Is there a bond in the 7hσ state of OH⁸⁺?

An electron in ℝ³ has H = −½Δ − 8/r_A − 1/r_B in atomic units, with A and B fixed R apart. In ξ = (r_A+r_B)/R and η = (r_B−r_A)/R, the level that becomes 7h in the united atom, 7hσ, has axial angular momentum m = 0, one node in ξ and 5 nodes in η. With its energy E(R), does W = E + 8/R have a well, or dip under its limit at infinite R?

Bounds are rounded outwards (lower ones down, upper ones up), with distances after "good to" rounded up. The percentage and the limit on t come from the printed numbers, and are rounded down.

The levels 2sσ, 3pσ, … differ only in η nodes and never cross. At large R the first 5 go to A's n = 2 to 6, so 7hσ ends at −32/49 on A, with n = 7 and parabolic numbers n₁ = 1, n₂ = 5. There W ≈ −32/49 + 7/R − 21/(4R²) − 147/(8R³) (uncertified), which repels at long range through the charges 1 and 7 of the fragments.

With E = −2p²/R², 2r_Ar_B(H−E) is the sum of X = −∂(ξ²−1)∂ + p²(ξ²−1) − 9Rξ on ξ > 1 and Y = −∂(1−η²)∂ + p²(1−η²) − 7Rη on |η| < 1. X's second eigenvalue α and Y's sixth β grow with p and cancel at the level, so 7hσ lies above a trial energy exactly when α + β > 0 there. On Laguerre and Legendre series, X and Y are diagonal plus a sum of squares. Dropping the squares beyond a cut gives exact floors under α and β, and zeroing the coefficients beyond it gives ceilings. At R = 10, cuts at N Laguerre and L Legendre terms give:
N | L | W ≥ | W ≤ | above −32/49?
3 | 7 | −1.139 | 0.156 | undecided
3 | 9 | −0.604 | 0.049 | yes
3 | 11 | −0.272 | 0.001 | yes
4 | 13 | −0.046 | −0.027 | yes
4 | 15 | −0.034 | −0.030 | yes

By the virial theorem the product RE falls as R grows, with slope −⟨−½Δ⟩. So a floor under E at R keeps W ≥ −32/49 inwards as far as (RE + 8)/(−32/49). From R = 60:
E(60) ≥ −0.672, so RW ≥ 60×(−0.672) + 8 = −32.32, good to 50.
E(50) ≥ −0.676, so RW ≥ 50×(−0.676) + 8 = −25.8, good to 40.
E(40) ≥ −0.682, so RW ≥ 40×(−0.682) + 8 = −19.28, good to 30.
E(30) ≥ −0.693, so RW ≥ 30×(−0.693) + 8 = −12.79, good to 20.
E(20) ≥ −0.719, so RW ≥ 20×(−0.719) + 8 = −6.38, good to 10.
E(10) ≥ −0.832, so RW ≥ 10×(−0.832) + 8 = −0.32, good to 0.5.
E(0.5) ≥ −0.828, so RW ≥ 0.5×(−0.828) + 8 = 7.586, which isn't negative.
These 7 steps (80 ms) prove W ≥ −32/49 for all R ≤ 60. They exclude neither a well above −32/49 nor one beyond 60. The 7/R alone would allow steps of 7/(32/49) ≈ 10.7; the first is 10, and the shortest but the last 9.5.

At R = 10, E ≤ −0.8311 lies at least 0.178 under −32/49, which is at least 22.2% of the repulsion 8/10. Multiplying both charges by t and dividing R by t multiplies E by t² and the repulsion by t³, so 7hσ would dip under its limit for t < 0.222.